Which orbitals give the best lower bound from a few operators: one B–C σ bond and one C–C π bond of vinylborane with its C1–C2–B–H7 dihedral at 120°

Vinylborane (C₂H₅B, SMILES C=CB, with its heavy atoms numbered from the left), turned about its C2–B bond so that the dihedral C1–C2–B–H7 is 120° (from 0°). Bond lengths in Å: C1–C2 1.33; C2–B 1.54. We keep 4 electrons in 4 atom-centred combinations of RHF/cc-pVDZ orbitals, and freeze the other 18. They are 1 = sp(C2→B), 2 = sp(B→C2), 3 = p(C1), 4 = p(C2).

Let a_p and b_p remove an up and a down electron from orbital p, and E_pq = a_p†a_q + b_p†b_q. Then H = Σ h_pq E_pq + ½ Σ (pq|rs) (E_pq E_rs − δ_qr E_ps) is defined by these rounded integrals, with h_pq = h_qp and (pq|rs) = (qp|rs) = (rs|pq). Any others are set to zero. That can drop small repulsion integrals, apart from their mean field, which we add to h. With that and the rounding, this H is only a model of the active space. Energies are in millihartree.
h11 = −1852, h22 = −1305, h33 = −1217, h44 = −1627, h12 = −467, h13 = −1, h14 = 1, h23 = −1, h24 = −2, h34 = −124
(11|11) = 841, (11|22) = 478, (11|33) = 313, (11|44) = 613, (22|22) = 629, (22|33) = 229, (22|44) = 362, (33|33) = 585, (33|44) = 334, (44|44) = 609
(12|12) = 16, (13|13) = 2, (14|14) = 67, (24|24) = 6, (34|34) = 8
(11|12) = 12, (11|34) = −25, (22|12) = 32, (22|34) = −5, (33|34) = −16, (44|12) = −3, (44|34) = −17
(13|14) = −8, (14|23) = 3, (14|24) = 5, (23|24) = 2

E₀ is the lowest energy of this finite-basis H for 4 electrons with total spin 0. ⟨H⟩ is linear in the moments γ_pq = ⟨E_pq⟩ and Γ(pq|rs) = ⟨E_pq E_rs⟩ − δ_qr γ_ps, the spin-free one- and two-electron reduced density matrices (RDMs). As H is real, we can take the state to be real, with γ_pq = γ_qp and Γ(pq|rs) = Γ(rs|pq) = Γ(qp|sr). Minimizing ⟨H⟩ over all values of the moments that meet a chosen set of necessary conditions is a semidefinite program, and gives a lower bound (the variational 2-RDM method, or bootstrap).

Our operators are the excitations E_pq, the triplet excitations M_pq = √6 b_p†a_q, the singlet pairs S_pq = b_q a_p + b_p a_q, the triplet pairs T_pq = √6 a_q a_p, the hole pairs S† and T†, and c_p = √2 a_p and c†. The square roots only clear fractions. Averaging a state over all directions of its spin leaves γ and Γ unchanged, so we always do so, for trial states too. Then γ and Γ determine the averages of our operators' products. Normal ordering gives
⟨E_pq†E_rs⟩ = δ_pr γ_qs + Γ(qp|rs)
⟨M_pq†M_rs⟩ = 3δ_pr γ_qs − Γ(qp|rs) − 2Γ(qs|rp)
⟨S_pq†S_rs⟩ = Γ(pr|qs) + Γ(ps|qr)
For holes, add 2δ_pq w_rs + 2δ_rs w_pq − δ_ps w_rq − δ_rq w_ps to each Γ(pq|rs), where w = δ − γ.

The N-representability conditions that we impose are:
- Sum rules, two for the number of electrons and one for the total spin: Σ γ_pp = 4, Σ_r Γ(pq|rr) = 3γ_pq and Σ_r Γ(pr|rq) = 0.
- Box bounds: 0 ≤ γ_pp ≤ 2, 0 ≤ Γ(pp|qq) ≤ 4, and any other γ is within ±1 and Γ within ±2.
- ⟨A†A⟩ ≥ 0 for each single operator A above.
- The square O†O has ⟨O†O⟩ ≥ 0 for every real combination O of the operators in a chosen basis, so that their moment matrix ⟨A†B⟩ is positive semidefinite. It has a block for each type of operator, and the constant 1 counts as type E. Complete blocks give the P (S, T), Q (S†, T†) and G (E, M) conditions.

This H is small enough to diagonalize, so we do that first. To make a trial state, we take the main kets of the exact lowest state, and optimize and round their amplitudes. This trial state, which we don't normalize, gives an upper bound. In its kets, pq creates the singlet pair a_p†b_q† + a_q†b_p†, and pp creates a_p†b_p†.
ψ = 100|11 34⟩ + 99|12 34⟩ + 77|11 33⟩ + 70|22 34⟩ + 67|12 33⟩ + 66|12 44⟩ + 63|11 44⟩ + 52|22 44⟩ + 43|22 33⟩ + 5|14 23⟩ − 5|33 44⟩
Its energy is U ≈ −4716.295, and its correlation energy, counted from the determinant of its most occupied natural orbitals, is 36. The orbitals hold 1.16, 0.84, 1.01 and 0.99 electrons. By the gap we mean U minus the lower bound, and by a gain or loss a rise or fall of the lower bound. We also solve with complete blocks beforehand, and use that bound and E₀ to judge our progress and decide when to stop.

We start with these operators in the basis:
Complete blocks: S, T
The bound is then −5006.9.

A complete block is the same condition in any orbitals, but a few operators are not, and nor are the box bounds. We add up to 9 operators in these orbitals, and then start again in localized orbitals that span the same space. To set that budget, we made a first run in each set of orbitals, not shown here. Each could go past 8 operators while its gap was still large, but had to stop once it had 20 or more. They added 17 and 9 respectively. We took the smallest number, but at least 8. At each step we look for single operators or small groups that would rule out the current minimizer, and shortlist them, mainly by cheap estimates that use ψ. We try each candidate by solving again, and keep the one that raises the bound most per operator. Those that we show or work through are picked afterwards: the winner, and a sample that favours large gains and violations. Choices are made before rounding, and ties or very near ties are broken arbitrarily. Gains, losses and computed bounds follow from the rounded gaps, so a very small gain or loss shows as zero. Moments, matrix entries, weights and other diagnostics are each rounded from unrounded values, so they can disagree in the last digits, or show as zero when small. Numbers are computed in floating point unless they are called proved. Proved bounds are rounded outwards, and the windows between them come from the printed numbers, as do percentages. By the minimizer we mean the optimal moments, taken near their analytic centre if they aren't unique.

The dual solution is a certificate: it writes ⟨H⟩ as the bound plus nonnegative terms, such as weighted squares. A term's slack is its value in ψ, so the slacks add up to the gap and show where the bound, or ψ, falls short. In a tight certificate, an operator's square can therefore have a large weight only if the operator nearly annihilates ψ. A certificate's split into squares isn't unique, so squares that we quote in different places can come from different splits.

Step 1. The gap is 290.6. We try 22 candidates, and show 12.
(a) The minimizer has Γ(12|33) = 1.50 (0.98 in ψ; coefficient 0 in ⟨H⟩) and Γ(22|33) = 1.49 (0.83 in ψ). For A = M13 and B = M23,
⟨A†A⟩ = 3γ33 − 2Γ(11|33) − Γ(13|31) = 0
⟨A†B⟩ = −2Γ(12|33) − Γ(13|32) = −3.00, ⟨B†B⟩ = 3γ33 − 2Γ(22|33) − Γ(23|32) = 0.00
So O = A + B has ⟨O†O⟩ = −6.0, against 0.10 in ψ.
Adding M13 and M23 gains 223.0.
(b) The minimizer has Γ(22|34) = 1.50 (0.78 in ψ; coefficient −10 in ⟨H⟩) and Γ(22|33) = 1.49 (0.83 in ψ). For A = M32 and B = M42,
⟨A†A⟩ = 3γ22 − 2Γ(22|33) − Γ(23|32) = 0.00
⟨A†B⟩ = −2Γ(22|34) − Γ(23|42) = −3.00, ⟨B†B⟩ = 3γ22 − 2Γ(22|44) − Γ(24|42) = 0.00
So O = A + B has ⟨O†O⟩ = −6.0, against 0.17 in ψ.
Adding M32 and M42 gains 147.6.
(c) The minimizer has Γ(12|43) = 1.48 (0.87 in ψ; coefficient 0 in ⟨H⟩) and Γ(12|33) = 1.50 (0.98 in ψ; coefficient 0 in ⟨H⟩). For A = M13, B = M23 and C = M24,
⟨A†A⟩ = 3γ33 − 2Γ(11|33) − Γ(13|31) = 0
⟨A†B⟩ = −2Γ(12|33) − Γ(13|32) = −3.00, ⟨B†B⟩ = 3γ33 − 2Γ(22|33) − Γ(23|32) = 0.00
⟨A†C⟩ = −2Γ(12|43) − Γ(13|42) = −3.00, ⟨B†C⟩ = 3γ34 − 2Γ(22|34) − Γ(23|42) = 0.00, ⟨C†C⟩ = 3γ44 − 2Γ(22|44) − Γ(24|42) = 0
So O = A + 0.7B + 0.7C has ⟨O†O⟩ = −8.4, against 0.64 in ψ.
Adding M13, M23 and M24 gains 223.1.
Gains from other candidates: E11 and E33 → 98.6; E11, E33 and E43 → 164.8; E12, E22 and E43 → 111.8; M13, M14 and M23 → 223.1; M13 and M24 → 174.3; M31 and M41 → 153.4; S11† and S12† → 149.1; S12† and S22† → 150.8; S33† and S34† → 220.6.
We keep M13 and M23. The operator M23 + 1.2 M13 puts an electron into the bonding combination of sp(B→C2) and sp(C2→B), φ2 + 1.2φ1 (where φ_p is orbital p), which already holds 1.99 electrons. So its square averages to only 0.042 in ψ, against 1.8 for M23 alone. The new certificate has M23 in the square of M13 + 0.72 M23, with weight 56.

In tables, O combines the new operators, and perhaps some already in the basis, so that its square has a negative average at the minimizer.

Step 2. The gap is 67.6. We try 22 candidates, and show 8.
Slack in each block or other part of the certificate, leaving out any that rounds to zero: M 2, S 53, T 13.
Terms with most slack, taking at most one from each block: the square of S22 + 0.89 S44 + 0.74 S11 − 0.51 S12 + … with weight 21 has 36; the square of T14 − 0.84 T24 + 0.49 T23 − 0.36 T13 + … with weight 51 has 9.
The off-diagonal moments that lower the minimizer's energy most, relative to ψ, are Γ(14|14) = −0.48 (−0.01 in ψ; coefficient 67 in ⟨H⟩), Γ(14|24) = −0.49 (−0.01 in ψ; coefficient 10 in ⟨H⟩) and Γ(14|23) = −0.67 (0.01 in ψ; coefficient 6 in ⟨H⟩).
add | O | ⟨O†O⟩ | in ψ | gain
M14, M31, M41 | M14 + M23 − M31 − 0.9 M41 | −12 | 0.5 | 27.0
M14, M32, M41 | M14 − M41 + 0.9 M23 − 0.9 M32 | −11 | 0.5 | 27.1
M31 | M13 + 0.8 M23 − 0.8 M31 | −2.1 | 1.0 | 20.4
M31, M41 | M13 − M41 + 0.9 M23 − 0.8 M31 | −10 | 0.4 | 24.4
M32 | M13 + 0.7 M23 − 0.7 M32 | −1.4 | 0.65 | 19.4
M41 | M13 − 0.9 M41 + 0.8 M23 | −4.7 | 1.6 | 24.2
M42 | M13 − M42 | −2.2 | 2.5 | 23.9
S11†, S34†, S44† | S11† + 0.9 S44† + 0.8 S34† | −3.0 | 0.62 | 24.8
We keep M41, which moves an electron from sp(C2→B) to p(C2) and flips its spin.

Step 3. The gap is 43.4. We try 22 candidates, and show 9.
Slack by part: M 3.2, S 27.0, T 13.2.
(a) The minimizer has γ33 = 0.96 (1.01 in ψ) and Γ(11|33) = 1.31 (1.20 in ψ). For A = M13, B = M23 and C = M11,
⟨A†A⟩ = 3γ33 − 2Γ(11|33) − Γ(13|31) = 0.992
⟨A†B⟩ = −2Γ(12|33) − Γ(13|32) = −1.361, ⟨B†B⟩ = 3γ33 − 2Γ(22|33) − Γ(23|32) = 1.88
⟨A†C⟩ = 3γ13 − 3Γ(11|13) = 0.17, ⟨B†C⟩ = −Γ(11|23) − 2Γ(12|31) = 0.20, ⟨C†C⟩ = 3γ11 − 3Γ(11|11) = 1.78
So O = A + 0.7B − 0.2C has ⟨O†O⟩ = −0.045, against 0.11 in ψ.
Adding M11 gains 0.0.
(b) The minimizer has Γ(22|44) = 1.209 (0.86 in ψ), Γ(13|42) = −0.271 (−0.45 in ψ; coefficient 0 in ⟨H⟩), Γ(11|33) = 1.310 (1.20 in ψ), γ33 = 0.960, γ44 = 1.040, Γ(12|43) = 0.725, Γ(13|31) = −0.73 and Γ(24|42) = −0.55. For O = M13 + 0.9 M24,
⟨O†O⟩ = [3γ33 − 2Γ(11|33) − Γ(13|31)] + 0.81[3γ44 − 2Γ(22|44) − Γ(24|42)] − 1.8[2Γ(12|43) + Γ(13|42)] = 0.990 + 1.014 − 2.122 = −0.118, against 0.23 in ψ.
Adding M24 gains 2.2.
(c) The minimizer has Γ(12|34) = 1.20 (0.96 in ψ; coefficient 0 in ⟨H⟩) and Γ(23|32) = −0.22 (−0.44 in ψ; coefficient 0 in ⟨H⟩). For A = M23, B = M14 and C = M13,
⟨A†A⟩ = 3γ33 − 2Γ(22|33) − Γ(23|32) = 1.88
⟨A†B⟩ = −2Γ(12|34) − Γ(14|32) = −1.82, ⟨B†B⟩ = 3γ44 − 2Γ(11|44) − Γ(14|41) = 1.64
⟨A†C⟩ = −2Γ(12|33) − Γ(13|32) = −1.36, ⟨B†C⟩ = 3γ34 − 2Γ(11|34) − Γ(13|41) = 1.09, ⟨C†C⟩ = 3γ33 − 2Γ(11|33) − Γ(13|31) = 0.99
So O = A + 0.7B + 0.5C has ⟨O†O⟩ = −0.21, against 0.092 in ψ.
Adding M14 gains 2.6.
Gains from other candidates: E31 and E32 → 3.0; M11 and M21 → 0.1; M14 and M24 → 2.9; M31 → 0.2; M43 → 0.0; S12†, S22† and S44† → 4.4.
We keep M14, which moves an electron from p(C2) to sp(C2→B) and flips its spin.

Step 4. The gap is 40.8. We try 23 candidates, and show 11.
(a) The minimizer has Γ(24|42) = −0.60 (−0.40 in ψ; coefficient 6 in ⟨H⟩), Γ(14|42) = −0.524 (−0.48 in ψ; coefficient 10 in ⟨H⟩), γ44 = 0.996 and Γ(14|41) = −0.46. For O = E24 + 0.9 E14,
⟨O†O⟩ = [γ44 + Γ(24|42)] + 0.81[γ44 + Γ(14|41)] + 1.8Γ(14|42) = 0.396 + 0.434 − 0.943 = −0.113, against 0.050 in ψ.
Adding E14 and E24 gains 1.8.
(b) The minimizer has Γ(22|44) = 1.08 (0.86 in ψ) and Γ(11|44) = 0.85 (1.11 in ψ). For A = E12, B = E22, C = E44 and D = E11,
⟨A†A⟩ = γ22 + Γ(12|21) = 1.50
⟨A†B⟩ = Γ(12|22) = 0.35, ⟨B†B⟩ = γ22 + Γ(22|22) = 1.04
⟨A†C⟩ = Γ(12|44) = 0.96, ⟨B†C⟩ = Γ(22|44) = 1.08, ⟨C†C⟩ = γ44 + Γ(44|44) = 1.30
⟨A†D⟩ = γ12 + Γ(11|12) = 1.56, ⟨B†D⟩ = Γ(11|22) = 0.65, ⟨C†D⟩ = Γ(11|44) = 0.85, ⟨D†D⟩ = γ11 + Γ(11|11) = 1.73
So O = A + 0.9B − 0.9C − 0.7D has ⟨O†O⟩ = −0.54, against 0.35 in ψ.
Adding E11, E12, E22 and E44 gains 11.5.
(c) The minimizer has Γ(11|44) = 0.85 (1.11 in ψ) and Γ(13|42) = −0.31 (−0.45 in ψ; coefficient 0 in ⟨H⟩). For A = S14† and B = S23†,
⟨A†A⟩ = 2 − γ11 − γ44 + Γ(11|44) + Γ(14|41) = 0.248
⟨A†B⟩ = Γ(12|43) + Γ(13|42) = 0.393, ⟨B†B⟩ = 2 − γ22 − γ33 + Γ(22|33) + Γ(23|32) = 0.54
So O = A − 0.7B has ⟨O†O⟩ = −0.038, against 0.060 in ψ.
Adding S14† and S23† gains 2.4.
Gains from other candidates: E11, E12 and E33 → 8.2; E14, E24, E31 and E41 → 4.2; M24 → 0.3; M24 and M31 → 0.9; M24 and M32 → 1.3; M24, M32 and M42 → 2.1; M31 → 0.2; M32 → 0.3.
We keep E11, E12, E22 and E44. The operator E11 − 1.2 E12 takes an electron from the antibonding combination of sp(C2→B) and sp(B→C2), φ1 − 1.2φ2, which holds only 0.012 electrons. So its square averages to only 0.043 in ψ, against 1.8 for E11 alone. The new certificate has E11 in the square of E12 − 0.87 E11 + 0.36 E22 − 0.31 E44, with weight 107, and its cross terms with E11 supply −186 of the coefficient −934 of γ12 in ⟨H⟩.

Step 5. The gap is 29.33. We try 25 candidates, and show 7.
Slack by part: E 5.2, M 3.9, S 19.0, T 1.2.
Terms with most slack: the square of S14 + S24 − 0.93 S13 − 0.76 S23 + … with weight 31 has 8; the square of E12 − 0.87 E11 + 0.36 E22 − 0.31 E44 with weight 107 has 5.
Off the diagonal, the energy is lowered most by Γ(14|14) = −0.13 (−0.01 in ψ; coefficient 67 in ⟨H⟩), Γ(11|34) = 1.114 (1.081 in ψ; coefficient −50 in ⟨H⟩) and Γ(14|24) = −0.14 (−0.01 in ψ; coefficient 10 in ⟨H⟩).
add | O | ⟨O†O⟩ | in ψ | gain
1 | E11 − 0.8 E12 + 0.4 E44 − 0.8 | −0.067 | 0.056 | 4.53
E14 | E12 − 0.86 E11 + 0.4 E22 − 0.34 E44 − 0.1 E14 | −0.0061 | 0.061 | 0.03
E21 | E22 + 0.8 E12 − 0.7 E11 − 0.5 E21 − 0.3 E44 | −0.065 | 0.032 | 7.55
E34 | E11 − E12 − 0.2 E22 − 0.2 E34 + 0.2 E44 | −0.023 | 0.083 | 0.67
M24 | M13 + 0.86 M23 − 0.2 M24 | −0.0046 | 0.056 | 0.10
M31 | M31 + 0.9 M41 − 0.8 M14 − 0.6 M23 | −0.43 | 0.33 | 0.67
M43 | M13 + 0.7 M23 − 0.5 M43 | −0.22 | 0.30 | 0.03
We keep E21, which moves an electron from sp(C2→B) to sp(B→C2). The operator E21 − 1.2 E22 takes an electron from the antibonding combination of sp(C2→B) and sp(B→C2), φ1 − 1.2φ2, which holds only 0.012 electrons. So its square averages to only 0.039 in ψ, against 1.7 for E21 alone. The new certificate has E21 in the square of E22 + 0.81 E12 − 0.74 E11 − 0.62 E21 + …, with weight 139, and its cross terms with E21 supply −172 of the coefficient −934 of γ12 in ⟨H⟩.

With 9 operators added, the bound is −4738.08 and the gap is 21.78.

The sum-of-squares certificate for the conditions that we chose, rounded to rational numbers and verified in exact arithmetic, proves E₀ ≥ −4738.08. These are some of its main squares:
weight | operator | slack
139 | E22 + 0.81 E12 − 0.74 E11 − 0.62 E21 + … | 0.9
116 | S12 − 0.66 S22 − 0.55 S11 − 0.03 S34 + … | 0.4
48 | M13 + 0.82 M23 + 0.15 M14 − 0.08 M41 | 3.6
The operator E22 − 0.9 E21 takes an electron from the antibonding combination of sp(B→C2) and sp(C2→B), φ2 − 0.9φ1, which holds only 0.013 electrons. So its square averages to only 0.041 in ψ, against 1.1 for E22 alone.

With the trial state, we have proved −4738.08 ≤ E₀ ≤ −4716.29, a window of 21.79, or 61% of ψ's correlation energy. Our earlier diagonalization gave E₀ ≈ −4716.34, so the lower bound is off by 21.74 and the upper by 0.05.

Now take localized orbitals. In terms of the first set of orbitals χ, they are:
1 = σ(C2–B) ≈ 0.76χ1 + 0.65χ2
2 = π(C1–C2) ≈ 0.71χ3 + 0.70χ4
3 = π*(C1–C2) ≈ 0.70χ3 − 0.71χ4
4 = σ*(C2–B) ≈ 0.65χ1 − 0.76χ2
The integrals are rounded afresh, so E₀ may change a little:
h11 = −2086, h22 = −1544, h33 = −1298, h44 = −1069, h12 = −1, h14 = −192, h23 = 208, h34 = −1
(11|11) = 683, (11|22) = 374, (11|33) = 408, (11|44) = 591, (22|22) = 440, (22|33) = 458, (22|44) = 350, (33|33) = 506, (33|44) = 383, (44|44) = 562
(12|12) = 21, (13|13) = 26, (14|14) = 129, (23|23) = 132, (24|24) = 10, (34|34) = 18
(11|14) = 58, (11|23) = −114, (22|14) = 72, (22|23) = −3, (33|14) = 94, (33|23) = −8, (44|14) = 39, (44|23) = −103
(12|13) = −22, (12|24) = 10, (12|34) = −16, (13|24) = −13, (13|34) = 20, (14|23) = −41, (24|34) = −12

As before, we first diagonalize H, solve with complete blocks, and make a trial state:
ψ = 100|11 22⟩ − 18|11 33⟩ − 7|22 44⟩ − 2|12 34⟩ + |14 23⟩ + |33 44⟩
Its energy is U ≈ −4719.069, and its correlation energy, counted from its first ket, is 36. The orbitals hold 1.99, 1.93, 0.07 and 0.01 electrons.

With the same starting basis, the bound is −4825.9.

Step 1. The gap is 106.8. We try 22 candidates, and show 8.
Terms with most slack: the square of S44 + 0.9 S33 + 0.74 S22 + 0.62 S11 + … with weight 16 has 41; the square of T34 + 0.53 T24 + 0.15 T12 + 0.04 T13 with weight 84 has 10.
(a) The minimizer has Γ(12|12) = −1.87 (0.00 in ψ; coefficient 21 in ⟨H⟩), γ11 = 1.96, γ22 = 1.86, Γ(11|22) = 3.72 and Γ(12|21) = −1.86. For O = M12 − M21,
⟨O†O⟩ = [3γ22 − 2Γ(11|22) − Γ(12|21)] + [3γ11 − 2Γ(11|22) − Γ(12|21)] + 6Γ(12|12) = 0.00 + 0.30 − 11.22 = −10.92, against 0.2 in ψ.
Adding M12 and M21 gains 32.1.
(b) The minimizer has Γ(22|23) = −0.26 (0.00 in ψ; coefficient −6 in ⟨H⟩), γ23 = 0.05, γ33 = 0.14, Γ(22|22) = 1.82, Γ(22|33) = 0.04 and Γ(23|32) = 0.04. For O = S23† + 0.9 S22†,
⟨O†O⟩ = [2 − γ22 − γ33 + Γ(22|33) + Γ(23|32)] + 0.81[4 − 4γ22 + 2Γ(22|22)] + 1.8[2Γ(22|23) − 2γ23] = 0.08 + 0.16 − 1.12 = −0.88, against 0.10 in ψ.
Adding S22† and S23† gains 44.7.
Gains from other candidates: E12 and E13 → 35.8; E12 and E21 → 31.6; M11 and M23 → 38.4; M12 and M13 → 41.8; S11† and S22† → 32.2; S11† and S23† → 15.5.
We keep S22† and S23†. Since S22† puts an electron into the nearly full π(C1–C2), it nearly annihilates ψ, and its square averages to only 0.12 there. The new certificate has S22† in the square of S23† + 0.38 S22†, with weight 155.

Step 2. The gap is 62.1. We try 22 candidates, and show 7.
(a) The minimizer has Γ(12|12) = −1.95 (0.00 in ψ; coefficient 21 in ⟨H⟩), γ11 = 1.96, γ22 = 1.95 and Γ(12|21) = −1.95. For O = E12 + E21,
⟨O†O⟩ = [γ22 + Γ(12|21)] + [γ11 + Γ(12|21)] + 2Γ(12|12) = 0.00 + 0.01 − 3.90 = −3.89, against 0.08 in ψ.
Adding E12 and E21 gains 18.4.
(b) The minimizer has Γ(11|22) = 3.90. For O = M12 − M21,
⟨O†O⟩ = [3γ22 − 2Γ(11|22) − Γ(12|21)] + [3γ11 − 2Γ(11|22) − Γ(12|21)] + 6Γ(12|12) = 0.00 + 0.03 − 11.70 = −11.67, against 0.2 in ψ.
Adding M12 and M21 gains 18.7.
Gains from other candidates: E12, E21 and E22 → 18.4; M12 and M22 → 0.0; M21 and M22 → 0.0; S11† → 23.3; S12† → 0.0.
We keep S11†, which puts a singlet pair into σ(C2–B). Since S11† puts an electron into the nearly full σ(C2–B), it nearly annihilates ψ, and its square averages to only 0.019 there. The new certificate has S11† in the square of S11† − 0.75 S23† + 0.23 S22†, with weight 16, and its cross terms with S11† supply 14 of the coefficient 21 of Γ(12|12) in ⟨H⟩.

Step 3. The gap is 38.8. We try 23 candidates, and show 11.
Slack by part: single operators 2.1, S 18.2, S† 3.6, T 14.9.
Terms with most slack: the square of T34 − 0.2 T24 + 0.15 T12 − 0.1 T13 + … with weight 93 has 11; the square of S34 − 0.46 S24 + 0.43 S13 − 0.24 S12 with weight 92 has 7.
(a) The minimizer has Γ(11|12) = −0.19 (0.00 in ψ; coefficient 0 in ⟨H⟩), γ11 = 1.96, γ12 = 0.00, γ22 = 1.86, Γ(11|11) = 1.96, Γ(11|22) = 3.71 and Γ(12|21) = −1.85. For O = S11† + S12†,
⟨O†O⟩ = [4 − 4γ11 + 2Γ(11|11)] + [2 − γ11 − γ22 + Γ(11|22) + Γ(12|21)] + 2[2Γ(11|12) − 2γ12] = 0.08 + 0.04 − 0.76 = −0.64, against 0.024 in ψ.
Adding S12† gains 0.0. The new minimizer satisfies this square mainly by moving Γ(11|12) from −0.19 to 0.00.
(b) The minimizer has Γ(14|23) = 0.50 (0.08 in ψ; coefficient −82 in ⟨H⟩), γ44 = 0.04, Γ(14|41) = 0.00 and Γ(23|32) = 0.02. For O = E14 − 0.3 E32,
⟨O†O⟩ = [γ44 + Γ(14|41)] + 0.09[γ22 + Γ(23|32)] − 0.6Γ(14|23) = 0.040 + 0.169 − 0.300 = −0.091, against 0.14 in ψ.
Adding E14 and E32 gains 6.3.
(c) The minimizer has γ23 = 0.23 (0.00 in ψ; coefficient 416 in ⟨H⟩). For A = S23†, B = S22† and C = S33†,
⟨A†A⟩ = 2 − γ22 − γ33 + Γ(22|33) + Γ(23|32) = 0.04
⟨A†B⟩ = −2γ23 + 2Γ(22|23) = −0.10, ⟨B†B⟩ = 4 − 4γ22 + 2Γ(22|22) = 0.25
⟨A†C⟩ = −2γ23 + 2Γ(23|33) = −0.57, ⟨B†C⟩ = 2Γ(23|23) = −0.95, ⟨C†C⟩ = 4 − 4γ33 + 2Γ(33|33) = 3.68
So O = A + 0.9B + 0.4C has ⟨O†O⟩ = −0.49, against 0.22 in ψ.
Adding S33† gains 9.5.
Gains from other candidates: E12 and E13 → 5.1; E12 and E21 → 1.1; M11 and M12 → 0.0; M11, M12 and M21 → 1.7; M11 and M23 → 5.0; M12 and M21 → 1.7; M32 and M33 → 2.6; S24† → 0.0.
We keep S33†, which puts a singlet pair into π*(C1–C2). To see why S22† and S33† go together, note that S22†|11 33⟩ = S33†|11 22⟩. These kets have amplitudes −18 and 100 in ψ, so they cancel in S22† + 0.18 S33†. Its square averages to less than 0.0001 in ψ, against 0.12 for S22† alone. The new certificate has S33† in the square of S22† + 0.77 S23† + 0.18 S33† + 0.12 S11†, with weight 51, and its cross terms with S33† supply 37 of the coefficient 132 of Γ(23|23) in ⟨H⟩.

Step 4. The gap is 29.29. We try 22 candidates, and show 10.
add | O | ⟨O†O⟩ | in ψ | gain
E11, E12, E22 | E12 + 0.7 E11 − 0.7 E22 | −1.8 | 0.08 | 0.00
E14, E23, E32, E41 | E14 − E23 − 0.4 E32 + 0.4 E41 | −0.68 | 0.24 | 20.82
E14, E32 | E14 − 0.3 E32 | −0.11 | 0.14 | 9.99
M11, M12, M21, M22 | M11 − M12 − M21 − M22 | −16 | 0.2 | 0.04
M11, M14 | M11 + 0.7 M14 | −0.12 | 0.023 | 0.70
M12, M22 | M12 + M22 | −4.0 | 0.04 | 0.00
M14, M22 | M22 − 0.6 M14 | −0.091 | 0.019 | 0.66
M21, M22 | M21 + M22 | −3.9 | 0.20 | 0.00
S12† | S11† + S12† | −2.6 | 0.02 | 0.00
S14† | S14† − 0.7 S11† | −0.087 | 0.012 | 1.22
We keep E14, E23, E32 and E41. Note that E14|22 44⟩ = E41|11 22⟩. These kets have amplitudes −7 and 100 in ψ, so they cancel in E14 + 0.07 E41. Its square averages to 0.0031 in ψ, against 0.013 for E14 alone. The new certificate has E41 in the square of E14 − 0.14 E23 + 0.1 E41 − 0.09 E32, with weight 293, and its cross terms with E41 supply 57 of the coefficient 129 of Γ(14|14) in ⟨H⟩.

Step 5. The gap is 8.47. We try 19 candidates, and show 7.
Terms with most slack: the square of S24 − 0.09 S34 − 0.08 S13 + 0.05 S12 + … with weight 188 has 2.6; the square of E14 − 0.15 E23 + 0.1 E41 − 0.09 E32 with weight 292 has 0.6.
(a) The minimizer has Γ(11|12) = 0.13 (0.00 in ψ; coefficient 0 in ⟨H⟩), γ11 = 1.981, γ12 = 0.00, γ22 = 1.93, Γ(11|11) = 1.97, Γ(11|22) = 3.85 and Γ(12|21) = −1.91. For O = S11† − S12†,
⟨O†O⟩ = [4 − 4γ11 + 2Γ(11|11)] + [2 − γ11 − γ22 + Γ(11|22) + Γ(12|21)] − 2[2Γ(11|12) − 2γ12] = 0.02 + 0.03 − 0.52 = −0.47, against 0.024 in ψ.
Adding S12† gains 0.00. The new minimizer satisfies this square mainly by moving Γ(11|12) from 0.13 to 0.00.
(b) The minimizer has Γ(11|14) = 0.06 (0.00 in ψ; coefficient 116 in ⟨H⟩). For A = S11† and B = S14†,
⟨A†A⟩ = 4 − 4γ11 + 2Γ(11|11) = 0.01
⟨A†B⟩ = −2γ14 + 2Γ(11|14) = 0.11, ⟨B†B⟩ = 2 − γ11 − γ44 + Γ(11|44) + Γ(14|41) = 0.01
So O = A − B has ⟨O†O⟩ = −0.20, against 0.022 in ψ.
Adding S14† gains 2.18.
Gains from other candidates: E21 → 0.00; E33 → 0.86; S13† → 0.00; S24† → 0.00; S44† → 0.95.
We keep S14†, which puts a singlet pair into σ(C2–B) and σ*(C2–B).

With 9 operators added, the bound is −4725.36 and the gap is 6.29.

The sum-of-squares certificate for the conditions that we chose, rounded to rational numbers and verified in exact arithmetic, proves E₀ ≥ −4725.37. These are some of its main squares:
weight | operator | slack
390 | E14 + 0.09 E41 − 0.08 E23 − 0.06 E32 | 0.5
159 | S44 − 0.12 S14 + 0.09 S11 − 0.04 S23 + … | 0.3
68 | S23† + 0.81 S22† + 0.23 S14† − 0.18 S11† + … | 0.3

With the trial state, we have proved −4725.37 ≤ E₀ ≤ −4719.06, a window of 6.31, or 18% of ψ's correlation energy. Our earlier diagonalization gave E₀ ≈ −4719.59, so the lower bound is off by 5.78 and the upper by 0.53.

Each set of orbitals has its own trial state, and complete blocks would leave them gaps of 1.438 and 1.896. So to compare them, we give how far each gap is above that:
operators added, at most | atom-centred orbitals | localized orbitals
0 | 289.2 | 104.9
2 | 66.2 | 60.2
4 | 39.4 | 27.39
5 | 39.4 | 27.39
7 | 39.4 | 27.39
9 | 20.34 | 4.39